# Onsager's bound, improved by the squares of the random-phase approximation: the out-of-plane π and unpaired electrons of nitrogen dioxide

Nitrogen dioxide (NO₂, SMILES O=N[O], with its heavy atoms numbered from the left). Bond lengths in Å: O1–N, N–O3 1.18. We keep 5 electrons in 4 localized ROHF/cc-pVDZ orbitals of the doublet, and freeze the other 18. Filled in the mean field: 1 = π(O1–N), 2 = π(N–O3). Half filled: 3 = σ*(O1–N–O3). Empty: 4 = π*(O1–N–O3). The exchange integrals (pq|pq) listed below are rounded up, to keep the repulsion positive.

H = Σ h_pq E_pq + ½ Σ (pq|rs) (E_pq E_rs − δ_qr E_ps), where E_pq = a†_p↑ a_q↑ + a†_p↓ a_q↓. It is defined by these rounded integrals, in units of 5 millihartree, with h_pq = h_qp and (pq|rs) = (qp|rs) = (rs|pq). Any others are zero.
h11 = −468, h22 = −468, h33 = −447, h44 = −414, h12 = −27, h14 = 17, h24 = 17
(11|11) = 129, (11|22) = 64, (11|33) = 89, (11|44) = 99, (22|22) = 129, (22|33) = 89, (22|44) = 99, (33|33) = 110, (33|44) = 102, (44|44) = 114
(12|12) = 5, (13|13) = 3, (14|14) = 27, (23|23) = 3, (24|24) = 27, (34|34) = 6
(11|14) = 21, (11|24) = −19, (22|14) = −19, (22|24) = 21, (33|12) = 5, (33|14) = −9, (33|24) = −9, (44|12) = 6, (44|14) = −10, (44|24) = −10
(12|14) = −8, (12|24) = −8, (13|23) = 1, (13|34) = −1, (23|34) = −1

Proved bounds are rounded outwards, the gaps between them come from the printed numbers, and a number after “at most” is rounded up. Means, estimates and other approximate numbers below are rounded one at a time, so a list of them can miss its exact total in the last digit, and one that shows as zero may just be small. The bounds and gains that are used to compare choices come from unrounded coefficients, so a proof with rounded ones can differ from them. Choices that are combined are tuned again together, so their gains do not simply add.

The aim is to bound the lowest energy E of 5 electrons from below, by writing H as nonnegative operators plus a one-electron operator. Write E12 for E_pq with p = 1 and q = 2, n1 = E11, T12 = E12 + E21 and |A|² = A†A.

## The repulsion as a sum of squares

Measure the densities from their mean-field values: δn1 = n1 − 2, δn2 = n2 − 2, δn3 = n3 − 1 and δn4 = n4. Let X_pq be δn_p for p = q and T_pq for p < q, and W = ½ Σ (pq|rs) X_pq X_rs, summed over p ≤ q and r ≤ s. Then H − W = Σ h_pq E_pq + J − S. Here J is the mean field's Hartree potential less its Hartree energy, and S = ½ Σ (pr|rq) E_pq is the self-interaction:
J = −1183 + 475 n1 + 475 n2 + 466 n3 + 498 n4 + 5 T12 − 5 T14 − 5 T24
S = 82 n1 + 82 n2 + 61 n3 + 87 n4 + 0.5 T12 + T14 + T24

Completing the square in each X in turn (a Cholesky factorization) writes W as a sum of squares of Hermitian operators, whose weights are all positive: δn1 65, δn2 49, δn3 14, δn4 4.2, T12 1.1, T13 1.5, T14 0.74, T23 1.3, T24 0.45, T34 2.8. Dropping W, as Onsager did, leaves
H ≥ −1183 − 75 n1 − 75 n2 − 42 n3 − 3 n4 − 22.5 T12 + 11 T14 + 11 T24
A one-electron operator is least when the lowest eigenvectors of its matrix are filled with two electrons each. Its eigenvalues, rounded down, are −100, −52.5, −42 and −0.51, so E ≥ −1183 − 2·100 − 2·52.5 − 42 = −1530. Here and below, weights and slacks are shown rounded, but the weights' signs and the bounds on the eigenvalues were checked in exact arithmetic.

## A trial state

H is small enough to diagonalize numerically, so we use the ground state and its energy to choose a short trial state, allowing up to seven configurations and 26 determinants in all. For an upper bound, mix these configurations, where |22↑0⟩ means a†_1↑ a†_1↓ a†_2↑ a†_2↓ a†_3↑ acting on the vacuum, and so on:
φ1 = |22↑0⟩
φ2 = |20↑2⟩ + |02↑2⟩
φ3 = |2↑↑↓⟩ + |2↑↓↑⟩ − 2|2↓↑↑⟩ + |↑2↑↓⟩ + |↑2↓↑⟩ − 2|↓2↑↑⟩
The determinant |22↑0⟩ has the energy −2·468 − 2·468 − 447 + 129 + 129 + 4·64 + 2·89 + 2·89 − 2·5 − 3 − 3 = −1465. By the Slater–Condon rules, the lower triangle of ⟨φi|H + 1465|φj⟩ is
φ1: 0
φ2: 54, 434
φ3: 0, 144, 1374
Take ψ = 100 φ1 − 12 φ2 + φ3. Then ⟨ψ|H + 1465|ψ⟩ = −69186 and ⟨ψ|ψ⟩ = 10300, so E ≤ −1465 − 69186/10300 ≤ −1471.71.

## Where the slack is

Dropping W treats every X as if it could stay at zero. But in |22↑0⟩ a transition density T_ia, from an orbital i to an emptier orbital a, has ⟨T_ia²⟩ = n_i − n_a, so the loss should be near ½ Σ (n_i − n_a)(ia|ia) = 0.5·3 + 27 + 0.5·3 + 27 + 0.5·6 = 60. The bounds are in fact about 58.29 apart, of which ⟨W⟩ in ψ is 50.27, and 8.01 is the one-electron operator's mean in ψ above its minimum. Rounding accounts for the remaining 0.01.

## Squares that nearly vanish on the ground state

The de-excitation E_ia gives zero on the mean-field state, so a square built around it wastes little. With a little T_ia added, w E_ia + c T_ia = (w + c) E_ia + c E_ai has the form of an annihilation operator of the random-phase approximation. For any C = Σ c_pq X_pq and w > 0,
|w E_ia + C|²/w = w E_ai E_ia + ½ (T_ia C + C T_ia) + C²/w + ½ [E_ai − E_ia, C].
The two middle terms come out of W. The commutator is a one-electron operator, by [E_pq, E_rs] = δ_qr E_ps − δ_ps E_rq. The first term has to be paid for by the gap between the two orbitals' levels, which are the coefficients of n_i and n_a in the bound on H above. The operator E_ai E_ia is at most 2, and vanishes if a is empty or i is full, so for any split w = u + v with u, v ≥ 0,
2u (2 − n_i) + 2v n_a − w E_ai E_ia ≥ 0.
Subtracting this from H raises level i by 2u and lowers level a by 2v. For an estimate take C = c T_ia alone. It uses up the term ½ K T_ia² of W, where K = (ia|ia), when c + c²/w = K/2, and its commutator c (n_a − n_i) then gains c for each electron that i has more than a. The levels meet when 2w + 2c reaches their gap Δ, which gives c = KΔ/(2K + 2Δ).

| excitation i → a | K | Δ | c | w | estimated gain |
| --- | --- | --- | --- | --- | --- |
| 1 → 3 | 3 | 33 | 1.4 | 15.1 | 1.4 |
| 1 → 4 | 27 | 72 | 9.8 | 26.2 | 19.6 |
| 2 → 3 | 3 | 33 | 1.4 | 15.1 | 1.4 |
| 2 → 4 | 27 | 72 | 9.8 | 26.2 | 19.6 |
| 3 → 4 | 6 | 39 | 2.6 | 16.9 | 2.6 |

Excitations that share an orbital have to share its distance from the Fermi level, so begin with the best set that share none, leaving out any that gains under a tenth as much as the largest. That is 1 → 4 alone, for an estimated gain of 19.6. Once T_ia² is used up, W can stay positive only if its other terms with T_ia go too. So each further X_pq enters C with about (ia|pq)/(1 + 2c/w), less whatever any other squares already take of that coupling. Since all the levels have to fit around one Fermi level, we take w and its split into u and v from a numerical optimization of every coefficient, and then tune them to suit this rule for C.

For 1 → 4 take u = 5.2 and v = 7.3:
20.8 − 10.4 n1 + 14.6 n4 − 12.5 E41E14 ≥ 0
|12.5 E14 + C14|²/12.5 ≥ 0, with C14 = 8.16 T14 + 9.1 δn1 − 8.2 δn2 − 3.9 δn3 − 4.3 δn4 − 3.5 T12
½ [E41 − E14, C14] = −8.16 n1 + 8.16 n4 + 6.7 T14 − 1.75 T24

Subtract all these nonnegative operators from H. An exact Cholesky factorization confirms that what remains of W is still a sum of squares. Its terms in the T_ia² are roughly
1.5 T13² + 0.013 T14² + 1.5 T23² + 14 T24² + 3.0 T34²
Dropping it leaves
H ≥ −1203.8 − 56.44 n1 − 75 n2 − 42 n3 − 25.76 n4 − 22.5 T12 + 4.3 T14 + 12.75 T24
Its eigenvalues, rounded down, are −92.6, −42.01, −42 and −22.61, so E ≥ −1203.8 − 2·92.6 − 2·42.01 − 42 = −1515.02.

The lower bound is at most 43.31 below the upper bound. Evaluating each nonnegative part in ψ shows where that slack lies.

| part | slack |
| --- | --- |
| the bound on E41E14 | 0.77 |
| the square for 1 → 4 | 6.21 |
| what remains of W | 28.55 |
| the one-electron part | 7.77 |
| rounding of the total and of the rows above | 0.01 |

## What to add next

- A square for another excitation takes its exchange integral out of W, but competes for the same gaps.
- The bound on E_ai E_ia is loose when both electrons have moved from i to a. Squares of pair operators can put that slack to use. A plain square leaves a loss of K − 2c = K²/(K + Δ), which is roughly twice the pair's true correlation energy, so they should win back about half of that.
- Any sum q of the δn is an integer, so q(q + 1) ≥ 0 and q(q − 1) ≥ 0. Subtracting a multiple of the first spends some of W to lower those orbitals' levels, and of the second to raise them, which can leave more room for u and v.
- A leftover term in T_ia lets the one-electron part mix i and a without paying any repulsion. Centring the squares on another density adds that density's potential, which can cancel the term.

With every coefficient optimized numerically, the inequalities used so far would give about −1514.94. The table has a selection of candidates. The last column is how much each candidate would add to that, optimized in the same way (computed, not proved).

| candidate | evidence | gain |
| --- | --- | --- |
| a square for 1 → 3 | what remains of W's T13² term is 1.5 in ψ, and level 3 is now 14.4 above level 1 | 0.36 |
| a square for 2 → 3 | what remains of W's T23² term is 1.5 in ψ, and level 3 is now 33.0 above level 2 | 0.68 |
| a square for 2 → 4 | what remains of W's T24² term is 20.3 in ψ, and level 4 is now 49.2 above level 2 | 14.87 |
| a square for 3 → 4 | what remains of W's T34² term is 3.0 in ψ, and level 4 is now 16.2 above level 3 | 1.17 |
| pair squares for 1 → 4 | ½ K²/(K + Δ) ≈ 3.68 | 2.00 |
| a downward shift of levels 1 and 4 | now at −56.4 and −25.8 | 0.00 |
| an upward shift of levels 1 and 4 | now at −56.4 and −25.8 | 0.00 |
| a downward shift of level 3 | now at −42.0 | 0.00 |
| an upward shift of level 3 | now at −42.0 | 1.36 |
| new centres | T24 has the coefficient 12.8, and level 4 is now 49.2 above level 2 | 6.47 |

Go through the best candidates in order of gain, keeping each that still adds enough to those already kept, up to three now and two more in a second and last round. What counts as enough is set afresh in each round, from its best gain and the distance to the upper bound. Take a square for 2 → 4 and new centres, for a bound of about −1494.35.

After that the others would add: a square for 1 → 3, 0.34; a square for 2 → 3, 0.34; a square for 3 → 4, 1.01; pair squares for 1 → 4, 2.58; a downward shift of levels 1 and 4, 0.00; an upward shift of levels 1 and 4, 0.00; a downward shift of level 3, 0.00; an upward shift of level 3, 1.22.

Take pair squares for 1 → 4 as well, for a bound of about −1491.77.

## The improved proof

Start again from Onsager's form of H, with new weights and with operators D in place of the C. The weights are found as before, and the D follow the same rule as the C. With that rule and the rounding, the proof can fall short of the optimized bound.

With the pair operator P_p = a_p↓ a_p↑, the bound on E_ai E_ia still holds after subtracting 2u |P_i†|² + 2v |P_a|². Put in their place 2u |P_i† + t P_a†|² + 2v |P_a + t P_i|², which nearly vanish if −t is near the amplitude for moving the pair from i to a. Since 2 (P_a†P_i + P_i†P_a) = T_ia² − 2 E_ai E_ia + n_a − n_i, 2|P_i|² ≤ n_i and 2|P_a†|² ≤ 2 − n_a, that gives
2u (2 − n_i) + 2v n_a + ½ s (T_ia² + n_a − n_i) + u t² (2 − n_a) + v t² n_i − w E_ai E_ia ≥ 0,
where s = 2 (u + v) t and w = u + v + s. We round u t² and v t² up.

For 1 → 4 take u = 5.2, v = 4.9 and s = 5.7, so that t ≈ 0.28:
21.64 − 12.85 n1 + 12.23 n4 + 2.85 T14² − 15.8 E41E14 ≥ 0
|15.8 E14 + D14|²/15.8 ≥ 0, with D14 = 7.28 T14 + 10.9 δn1 − 9.9 δn2 − 4.7 δn3 − 5.2 δn4 − 4.2 T12
½ [E41 − E14, D14] = −7.28 n1 + 7.28 n4 + 8.05 T14 − 2.1 T24

For 2 → 4 take u = 7.4 and v = 4.6:
29.6 − 14.8 n2 + 9.2 n4 − 12 E42E24 ≥ 0
|12 E24 + D24|²/12 ≥ 0, with D24 = 8.06 T24 − 8.1 δn1 + 9 δn2 − 3.8 δn3 − 4.3 δn4 − 3.4 T12
½ [E42 − E24, D24] = −8.06 n2 + 8.06 n4 − 1.7 T14 + 6.65 T24

To recentre, replace each X by X − x in the D and in what remains of W, and each E_ia in its square by E_ia − x_ia/2. These squares stay nonnegative, and the commutators don't change. The x are tuned numerically along with the weights, and x_ia tends to have the opposite sign to the leftover coefficient of T_ia:
−0.16 for δn1, −0.16 for δn2, 0.16 for δn3, 0.16 for δn4, 0.34 for T12, 0.04 for T14, −0.02 for T24
The old squares minus the new ones is linear in the X, and joins the one-electron part. It is Σ (pq|rs) x_pq (X_rs − ½ x_rs) + ½ Σ (w − 2s) x_ia (T_ia − ½ x_ia). That comes to
−5.42936 + 0.42 n1 − 1.98 n2 + 6.96 n3 + 4.72 n4 + 3.3 T12 − 4.912 T14 − 6.74 T24

Subtract all these nonnegative operators from H. An exact Cholesky factorization confirms that what remains of W is still a sum of squares. Its terms in the T_ia² are roughly
1.5 T13² + 0.016 T14² + 1.5 T23² + 0.026 T24² + 3.0 T34²
Dropping it leaves
H ≥ −1239.66936 − 54.45 n1 − 54.12 n2 − 35.04 n3 − 35.05 n4 − 19.2 T12 − 0.262 T14 − 0.29 T24
Its eigenvalues, rounded down, are −73.49, −35.1, −35.04 and −35.04, so E ≥ −1239.66936 − 2·73.49 − 2·35.1 − 35.04 = −1491.88936.

The lower bound is at most 20.18 below the upper bound. Evaluating each nonnegative part in ψ shows where that slack lies.

| part | slack |
| --- | --- |
| the bound on E41E14 | 0.84 |
| the square for 1 → 4 | 3.84 |
| the bound on E42E24 | 0.60 |
| the square for 2 → 4 | 6.61 |
| what remains of W | 7.09 |
| the one-electron part | 1.19 |
| rounding of the total and of the rows above | 0.01 |

## Result

So, rounding outwards, −1491.89 ≤ E ≤ −1471.71 is proved for this Hamiltonian. The window is 20.18 wide (about 101 millihartree), against the 6.71 by which the upper bound lies below the mean-field determinant. Diagonalizing in floating point gives E ≈ −1471.86, which isn't part of the proof.

# The same method for the out-of-plane π and unpaired electrons of nitrogen dioxide with its N–O3 bond stretched to 1.55 Å

Nitrogen dioxide (NO₂, SMILES O=N[O], with its heavy atoms numbered from the left), with its N–O3 bond stretched from 1.18 to 1.55 Å. Bond lengths in Å: O1–N 1.18. We keep 5 electrons in 4 localized ROHF/cc-pVDZ orbitals of the doublet, and freeze the other 18. Filled in the mean field: 1 = π(O1–N), 2 = p(O3). Half filled: 3 = σ*(O1–N–O3). Empty: 4 = π*(O1–N). The exchange integrals (pq|pq) listed below are rounded up, to keep the repulsion positive.

H = Σ h_pq E_pq + ½ Σ (pq|rs) (E_pq E_rs − δ_qr E_ps), where E_pq = a†_p↑ a_q↑ + a†_p↓ a_q↓. It is defined by these rounded integrals, in units of 5 millihartree, with h_pq = h_qp and (pq|rs) = (qp|rs) = (rs|pq). Any others are zero.
h11 = −453, h22 = −420, h33 = −425, h44 = −395, h12 = −10, h14 = 13, h24 = 4
(11|11) = 124, (11|22) = 51, (11|33) = 91, (11|44) = 110, (22|22) = 143, (22|33) = 74, (22|44) = 67, (33|33) = 104, (33|44) = 100, (44|44) = 119
(12|12) = 2, (13|13) = 3, (14|14) = 34, (23|23) = 2, (24|24) = 11, (34|34) = 5
(11|12) = −2, (11|14) = 15, (11|24) = −14, (22|14) = −11, (22|24) = 23, (33|12) = 2, (33|14) = −8, (33|24) = −6, (44|12) = 2, (44|14) = −8, (44|24) = −13
(12|14) = −7, (12|24) = −1, (13|34) = −1, (23|34) = −1

The aim is to bound the lowest energy E of 5 electrons from below, by writing H as nonnegative operators plus a one-electron operator.

## The repulsion as a sum of squares

Measure the densities from their mean-field values: δn1 = n1 − 2, δn2 = n2 − 2, δn3 = n3 − 1 and δn4 = n4. Then H − W = Σ h_pq E_pq + J − S.
J = −1120 + 441 n1 + 462 n2 + 434 n3 + 454 n4 − 2 T12 + 12 T24
S = 81.5 n1 + 79 n2 + 57 n3 + 84.5 n4 − T12 + 2.5 T14 + T24

Completing the square in each X in turn (a Cholesky factorization) writes W as a sum of squares of Hermitian operators, whose weights are all positive: δn1 62, δn2 61, δn3 13, δn4 5.7, T12 0.60, T13 1.5, T14 2.0, T23 1.0, T24 0.30, T34 2.1. Dropping W, as Onsager did, leaves
H ≥ −1120 − 93.5 n1 − 37 n2 − 48 n3 − 25.5 n4 − 11 T12 + 10.5 T14 + 15 T24
Its eigenvalues, rounded down, are −98.02, −48, −42.89 and −15.11, so E ≥ −1120 − 2·98.02 − 2·48 − 42.89 = −1454.93.

## A trial state

H is small enough to diagonalize numerically, so we use the ground state and its energy to choose a short trial state, allowing up to seven configurations and 26 determinants in all. For an upper bound, mix these configurations, where |22↑0⟩ means a†_1↑ a†_1↓ a†_2↑ a†_2↓ a†_3↑ acting on the vacuum, and so on:
φ1 = |22↑0⟩
φ2 = |02↑2⟩
φ3 = |20↑2⟩
φ4 = |↑2↑↓⟩ + |↑2↓↑⟩ − 2|↓2↑↑⟩
The determinant |22↑0⟩ has the energy −2·453 − 2·420 − 425 + 124 + 143 + 4·51 + 2·91 + 2·74 − 2·2 − 3 − 2 = −1379. By the Slater–Condon rules, the lower triangle of ⟨φi|H + 1379|φj⟩ is
φ1: 0
φ2: 34, 173
φ3: 11, 2, 247
φ4: 0, 72, −3, 555
Take ψ = 50 φ1 − 10 φ2 − 2 φ3 + φ4. Then ⟨ψ|H + 1379|ψ⟩ = −18705 and ⟨ψ|ψ⟩ = 2610, so E ≤ −1379 − 18705/2610 ≤ −1386.16.

## Where the slack is

Dropping W treats every X as if it could stay at zero. But in |22↑0⟩ a transition density T_ia, from an orbital i to an emptier orbital a, has ⟨T_ia²⟩ = n_i − n_a, so the loss should be near ½ Σ (n_i − n_a)(ia|ia) = 0.5·3 + 34 + 0.5·2 + 11 + 0.5·5 = 50. The bounds are in fact about 68.77 apart, of which ⟨W⟩ in ψ is 38.40, and 30.37 is the one-electron operator's mean in ψ above its minimum.

## Squares that nearly vanish on the ground state

| excitation i → a | K | Δ | c | w | estimated gain |
| --- | --- | --- | --- | --- | --- |
| 1 → 3 | 3 | 45.5 | 1.41 | 21.3 | 1.4 |
| 1 → 4 | 34 | 68 | 11.33 | 22.7 | 22.7 |
| 2 → 3 | 2 | −11 | none | none | none |
| 2 → 4 | 11 | 11.5 | 2.81 | 2.9 | 5.6 |
| 3 → 4 | 5 | 22.5 | 2.045 | 9.2 | 2.0 |

Excitations that share an orbital have to share its distance from the Fermi level, so begin with the best set that share none, leaving out any that gains under a tenth as much as the largest. That is 1 → 4 alone, for an estimated gain of 22.7. Once T_ia² is used up, W can stay positive only if its other terms with T_ia go too. So each further X_pq enters C with about (ia|pq)/(1 + 2c/w), less whatever any other squares already take of that coupling.

For 1 → 4 take u = 8.1 and v = 0:
32.4 − 16.2 n1 − 8.1 E41E14 ≥ 0
|8.1 E14 + C14|²/8.1 ≥ 0, with C14 = 8.36 T14 + 4.9 δn1 − 3.6 δn2 − 2.6 δn3 − 2.6 δn4 − 2.3 T12
½ [E41 − E14, C14] = −8.36 n1 + 8.36 n4 + 3.75 T14 − 1.15 T24

Subtract all these nonnegative operators from H. An exact Cholesky factorization confirms that what remains of W is still a sum of squares. Its terms in the T_ia² are roughly
1.5 T13² + 0.012 T14² + 1.0 T23² + 5.5 T24² + 2.5 T34²
Dropping it leaves
H ≥ −1152.4 − 68.94 n1 − 37 n2 − 48 n3 − 33.86 n4 − 11 T12 + 6.75 T14 + 16.15 T24
Its eigenvalues, rounded down, are −75.73, −48, −45 and −19.08, so E ≥ −1152.4 − 2·75.73 − 2·48 − 45 = −1444.86.

The lower bound is at most 58.70 below the upper bound.

| part | slack |
| --- | --- |
| the bound on E41E14 | 0.63 |
| the square for 1 → 4 | 7.56 |
| what remains of W | 15.77 |
| the one-electron part | 34.74 |

## What to add next

With every coefficient optimized numerically, the inequalities used so far would give about −1444.62. The table has a selection of candidates. The last column is how much each candidate would add to that, optimized in the same way (computed, not proved).

| candidate | evidence | gain |
| --- | --- | --- |
| a square for 1 → 3 | what remains of W's T13² term is 1.5 in ψ, and level 3 is now 20.9 above level 1 | 0.27 |
| a square for 2 → 3 | what remains of W's T23² term is 1.0 in ψ, and level 3 is now 11.0 below level 2 | 0.29 |
| a square for 2 → 4 | what remains of W's T24² term is 9.7 in ψ, and level 4 is now 3.1 above level 2 | 3.74 |
| a square for 3 → 4 | what remains of W's T34² term is 2.5 in ψ, and level 4 is now 14.1 above level 3 | 1.36 |
| pair squares for 1 → 4 | ½ K²/(K + Δ) ≈ 5.67 | 2.55 |
| an upward shift of levels 1 and 4 | now at −68.9 and −33.9 | 0.99 |
| a downward shift of level 2 | now at −37.0 | 4.77 |
| a downward shift of level 3 | now at −48.0 | 0.00 |
| an upward shift of level 3 | now at −48.0 | 3.78 |
| new centres | T24 has the coefficient 16.2, and level 4 is now 3.1 above level 2 | 29.34 |

Take new centres, for a bound of about −1415.28.

After that the others would add: a square for 1 → 3, 0.43; a square for 2 → 3, 0.64; a square for 2 → 4, 9.44; a square for 3 → 4, 0.91; pair squares for 1 → 4, 2.98; an upward shift of levels 1 and 4, 0.00; a downward shift of level 2, 0.35; a downward shift of level 3, 0.00; an upward shift of level 3, 0.74.

Take a square for 2 → 4 and pair squares for 1 → 4 as well, for a bound of about −1402.68.

## The improved proof

Start again from Onsager's form of H, with new weights and with operators D in place of the C.

For 1 → 4 take u = 12.1, v = 0 and s = 7.5, so that t ≈ 0.31:
50.74 − 27.95 n1 + 2.58 n4 + 3.75 T14² − 19.6 E41E14 ≥ 0
|19.6 E14 + D14|²/19.6 ≥ 0, with D14 = 9.05 T14 + 7.8 δn1 − 5.7 δn2 − 4.2 δn3 − 4.2 δn4 − 3.6 T12
½ [E41 − E14, D14] = −9.05 n1 + 9.05 n4 + 6 T14 − 1.8 T24

For 2 → 4 take u = 0.4 and v = 4.9:
1.6 − 0.8 n2 + 9.8 n4 − 5.3 E42E24 ≥ 0
|5.3 E24 + D24|²/5.3 ≥ 0, with D24 = 3.35 T24 − 6.2 δn1 + 10.1 δn2 − 2.6 δn3 − 5.7 δn4 − 0.4 T12
½ [E42 − E24, D24] = −3.35 n2 + 3.35 n4 − 0.2 T14 + 7.9 T24

To recentre, replace each X by X − x in the D and in what remains of W, and each E_ia in its square by E_ia − x_ia/2. The x are tuned numerically along with the weights, and x_ia tends to have the opposite sign to the leftover coefficient of T_ia:
−0.16 for δn1, −0.2 for δn2, 0.18 for δn3, 0.2 for δn4, 0.38 for T12, 0.04 for T14, −0.16 for T24
The old squares minus the new ones is linear in the X, and joins the one-electron part. It is Σ (pq|rs) x_pq (X_rs − ½ x_rs) + ½ Σ (w − 2s) x_ia (T_ia − ½ x_ia). That comes to
−7.08896 + 10.42 n1 − 14.16 n2 + 10.76 n3 + 13.32 n4 + 1.72 T12 − 4.448 T14 − 8.604 T24

Subtract all these nonnegative operators from H. An exact Cholesky factorization confirms that what remains of W is still a sum of squares. Its terms in the T_ia² are roughly
1.5 T13² + 0.021 T14² + 1.0 T23² + 0.033 T24² + 2.5 T34²
Dropping it leaves
H ≥ −1179.42896 − 46.08 n1 − 47.01 n2 − 37.24 n3 − 36.96 n4 − 9.28 T12 + 0.252 T14 + 0.296 T24
Its eigenvalues, rounded down, are −55.85, −37.26, −37.24 and −36.96, so E ≥ −1179.42896 − 2·55.85 − 2·37.26 − 37.24 = −1402.88896.

The lower bound is at most 16.73 below the upper bound.

| part | slack |
| --- | --- |
| the bound on E41E14 | 0.31 |
| the square for 1 → 4 | 2.07 |
| the bound on E42E24 | 0.79 |
| the square for 2 → 4 | 6.18 |
| what remains of W | 6.59 |
| the one-electron part | 0.77 |
| rounding of the total and of the rows above | 0.02 |

## Result

So, rounding outwards, −1402.89 ≤ E ≤ −1386.16 is proved for this Hamiltonian. The window is 16.73 wide (about 84 millihartree), against the 7.16 by which the upper bound lies below the mean-field determinant. Diagonalizing in floating point gives E ≈ −1386.22, which isn't part of the proof.

# The same method for the out-of-plane π and unpaired electrons of nitrogen dioxide with its N–O3 bond stretched to 2.60 Å

Nitrogen dioxide (NO₂, SMILES O=N[O], with its heavy atoms numbered from the left), with its N–O3 bond stretched from 1.18 to 2.60 Å. It lies in the xy plane. Bond lengths in Å: O1–N 1.18. We keep 5 electrons in 4 localized ROHF/cc-pVDZ orbitals of the doublet, and freeze the other 18. Filled in the mean field: 1 = πz(O1–N), 2 = pz(O3). Half filled: 3 = π*(O1–N). Empty: 4 = πz*(O1–N). The exchange integrals (pq|pq) listed below are rounded up, to keep the repulsion positive.

H = Σ h_pq E_pq + ½ Σ (pq|rs) (E_pq E_rs − δ_qr E_ps), where E_pq = a†_p↑ a_q↑ + a†_p↓ a_q↓. It is defined by these rounded integrals, in units of 5 millihartree, with h_pq = h_qp and (pq|rs) = (qp|rs) = (rs|pq). Any others are zero.
h11 = −413, h22 = −377, h33 = −362, h44 = −349, h14 = 4
(11|11) = 121, (11|22) = 32, (11|33) = 100, (11|44) = 113, (22|22) = 160, (22|33) = 39, (22|44) = 36, (33|33) = 118, (33|44) = 111, (44|44) = 125
(13|13) = 3, (14|14) = 36, (24|24) = 1, (34|34) = 5
(11|14) = 15, (11|24) = −1, (22|14) = −5, (22|24) = 2, (33|14) = −10, (33|24) = −1, (44|14) = −7, (44|24) = −1
(13|34) = −1

The aim is to bound the lowest energy E of 5 electrons from below, by writing H as nonnegative operators plus a one-electron operator.

## The repulsion as a sum of squares

Measure the densities from their mean-field values: δn1 = n1 − 2, δn2 = n2 − 2, δn3 = n3 − 1 and δn4 = n4. Then H − W = Σ h_pq E_pq + J − S.
J = −1027 + 406 n1 + 423 n2 + 396 n3 + 409 n4 + 10 T14 + T24
S = 80 n1 + 80.5 n2 + 63 n3 + 83.5 n4 + 3.5 T14 + 0.5 T24

Completing the square in each X in turn (a Cholesky factorization) writes W as a sum of squares of Hermitian operators, whose weights are all positive: δn1 61, δn2 76, δn3 17, δn4 5.3, T13 1.5, T14 5.4, T24 0.48, T34 2.3. Dropping W, as Onsager did, leaves
H ≥ −1027 − 87 n1 − 34.5 n2 − 29 n3 − 23.5 n4 + 10.5 T14 + 0.5 T24
Its eigenvalues, rounded down, are −88.7, −34.52, −29 and −21.79, so E ≥ −1027 − 2·88.7 − 2·34.52 − 29 = −1302.44.

## A trial state

H is small enough to diagonalize numerically, so we use the ground state and its energy to choose a short trial state, allowing up to seven configurations and 26 determinants in all. For an upper bound, mix these configurations, where |22↑0⟩ means a†_1↑ a†_1↓ a†_2↑ a†_2↓ a†_3↑ acting on the vacuum, and so on:
φ1 = |22↑0⟩
φ2 = |02↑2⟩
φ3 = |↑2↑↓⟩ + |↑2↓↑⟩ − 2|↓2↑↑⟩
The determinant |22↑0⟩ has the energy −2·413 − 2·377 − 362 + 121 + 160 + 4·32 + 2·100 + 2·39 − 3 = −1258. By the Slater–Condon rules, the lower triangle of ⟨φi|H + 1258|φj⟩ is
φ1: 0
φ2: 36, 166
φ3: 0, 69, 549
Take ψ = 50 φ1 − 11 φ2 + φ3. Then ⟨ψ|H + 1258|ψ⟩ = −20483 and ⟨ψ|ψ⟩ = 2627, so E ≤ −1258 − 20483/2627 ≤ −1265.79.

## Where the slack is

Dropping W treats every X as if it could stay at zero. But in |22↑0⟩ a transition density T_ia, from an orbital i to an emptier orbital a, has ⟨T_ia²⟩ = n_i − n_a, so the loss should be near ½ Σ (n_i − n_a)(ia|ia) = 0.5·3 + 36 + 1 + 0.5·5 = 41. The bounds are in fact about 36.65 apart, of which ⟨W⟩ in ψ is 28.14, and 8.50 is the one-electron operator's mean in ψ above its minimum. Rounding accounts for the remaining 0.01.

## Squares that nearly vanish on the ground state

| excitation i → a | K | Δ | c | w | estimated gain |
| --- | --- | --- | --- | --- | --- |
| 1 → 3 | 3 | 58 | 1.4 | 27.6 | 1.4 |
| 1 → 4 | 36 | 63.5 | 11.5 | 20.3 | 23.0 |
| 2 → 4 | 1 | 11 | 0.46 | 5.0 | 0.9 |
| 3 → 4 | 5 | 5.5 | 1.31 | 1.4 | 1.3 |

Excitations that share an orbital have to share its distance from the Fermi level, so begin with the best set that share none, leaving out any that gains under a tenth as much as the largest. That is 1 → 4 alone, for an estimated gain of 23.0. Once T_ia² is used up, W can stay positive only if its other terms with T_ia go too. So each further X_pq enters C with about (ia|pq)/(1 + 2c/w), less whatever any other squares already take of that coupling.

For 1 → 4 take u = 14 and v = 0:
56 − 28 n1 − 14 E41E14 ≥ 0
|14 E14 + C14|²/14 ≥ 0, with C14 = 10.34 T14 + 6.1 δn1 − 2 δn2 − 4 δn3 − 2.8 δn4
½ [E41 − E14, C14] = −10.34 n1 + 10.34 n4 + 4.45 T14

Subtract all these nonnegative operators from H. An exact Cholesky factorization confirms that what remains of W is still a sum of squares. Its terms in the T_ia² are roughly
1.5 T13² + 0.023 T14² + 0.50 T24² + 2.5 T34²
Dropping it leaves
H ≥ −1083 − 48.66 n1 − 34.5 n2 − 29 n3 − 33.84 n4 + 6.05 T14 + 0.5 T24
Its eigenvalues, rounded down, are −50.82, −34.58, −31.61 and −29, so E ≥ −1083 − 2·50.82 − 2·34.58 − 31.61 = −1285.41.

The lower bound is at most 19.62 below the upper bound.

| part | slack |
| --- | --- |
| the bound on E41E14 | 1.31 |
| the square for 1 → 4 | 4.64 |
| what remains of W | 5.72 |
| the one-electron part | 7.95 |

## What to add next

With every coefficient optimized numerically, the inequalities used so far would give about −1285.18. The table has a selection of candidates. The last column is how much each candidate would add to that, optimized in the same way (computed, not proved).

| candidate | evidence | gain |
| --- | --- | --- |
| a square for 1 → 3 | what remains of W's T13² term is 1.5 in ψ, and level 3 is now 19.7 above level 1 | 1.83 |
| a square for 2 → 4 | what remains of W's T24² term is 1.0 in ψ, and level 4 is now 0.7 above level 2 | 0.40 |
| a square for 3 → 4 | what remains of W's T34² term is 2.5 in ψ, and level 4 is now 4.8 below level 3 | 0.57 |
| pair squares for 1 → 4 | ½ K²/(K + Δ) ≈ 6.51 | 2.24 |
| an upward shift of levels 1 and 4 | now at −48.7 and −33.8 | 2.95 |
| a downward shift of level 2 | now at −34.5 | 0.08 |
| a downward shift of level 3 | now at −29.0 | 2.82 |
| an upward shift of level 3 | now at −29.0 | 0.00 |
| new centres | T14 has the coefficient 6.1, and level 4 is now 14.8 above level 1 | 8.26 |

Take new centres and pair squares for 1 → 4, for a bound of about −1273.92. We also tried an upward shift of levels 1 and 4 and a downward shift of level 3, each on top of the first, but the gains were only 0.95 and 0.92. We also tried a square for 1 → 3 on top of the two taken, but the gain was only 0.85.

After that the others would add: a square for 1 → 3, 0.85; a square for 2 → 4, 0.68; a square for 3 → 4, 0.00; an upward shift of levels 1 and 4, 1.52; a downward shift of level 2, 0.03; a downward shift of level 3, 1.47; an upward shift of level 3, 0.00.

Take an upward shift of levels 1 and 4 as well, for a bound of about −1272.40. We also tried a downward shift of level 3 and a square for 1 → 3, each on top of that, but the gains were only 0.00 and 0.47.

## The improved proof

Start again from Onsager's form of H, with new weights and with operators D in place of the C.

For 1 → 4 take u = 18.9, v = 0.5 and s = 10.1, so that t ≈ 0.26:
78.18 − 42.81 n1 + 4.76 n4 + 5.05 T14² − 29.5 E41E14 ≥ 0
|29.5 E14 + D14|²/29.5 ≥ 0, with D14 = 9.73 T14 + 9 δn1 − 3 δn2 − 6 δn3 − 4.2 δn4
½ [E41 − E14, D14] = −9.73 n1 + 9.73 n4 + 6.6 T14

To shift the levels take
9.2(δn1 + δn4)(δn1 + δn4 − 1) ≥ 0

To recentre, replace each X by X − x in the D and in what remains of W, and each E_ia in its square by E_ia − x_ia/2. The x are tuned numerically along with the weights, and x_ia tends to have the opposite sign to the leftover coefficient of T_ia:
−0.12 for δn1, 0.18 for δn4, −0.02 for T14, −0.1 for T24
The old squares minus the new ones is linear in the X, and joins the one-electron part. It is Σ (pq|rs) x_pq (X_rs − ½ x_rs) + ½ Σ (w − 2s) x_ia (T_ia − ½ x_ia), less 2λ q(x)(q − ½ q(x)) for each shift λ q(q ± 1), where q(x) is q at X = x. That comes to
−22.89461 + 4.516 n1 + 2.54 n2 + 8.28 n3 + 8.076 n4 − 3.873 T14 − 0.16 T24

Subtract all these nonnegative operators from H. An exact Cholesky factorization confirms that what remains of W is still a sum of squares. Its terms in the T_ia² are roughly
1.5 T13² + 0.011 T14² + 0.50 T24² + 2.5 T34²
Dropping it leaves
H ≥ −1146.47461 − 20.744 n1 − 31.96 n2 − 20.72 n3 − 20.714 n4 + 0.027 T14 + 0.34 T24
Its eigenvalues, rounded down, are −31.98, −20.76, −20.72 and −20.7, so E ≥ −1146.47461 − 2·31.98 − 2·20.76 − 20.72 = −1272.67461.

The lower bound is at most 6.89 below the upper bound.

| part | slack |
| --- | --- |
| the bound on E41E14 | 0.11 |
| the square for 1 → 4 | 0.85 |
| 9.2(δn1 + δn4)(δn1 + δn4 − 1) | 0.00 |
| what remains of W | 5.84 |
| the one-electron part | 0.07 |
| rounding of the total and of the rows above | 0.02 |

## Result

So, rounding outwards, −1272.68 ≤ E ≤ −1265.79 is proved for this Hamiltonian. The window is 6.89 wide (about 34 millihartree), against the 7.79 by which the upper bound lies below the mean-field determinant. Diagonalizing in floating point gives E ≈ −1265.84, which isn't part of the proof.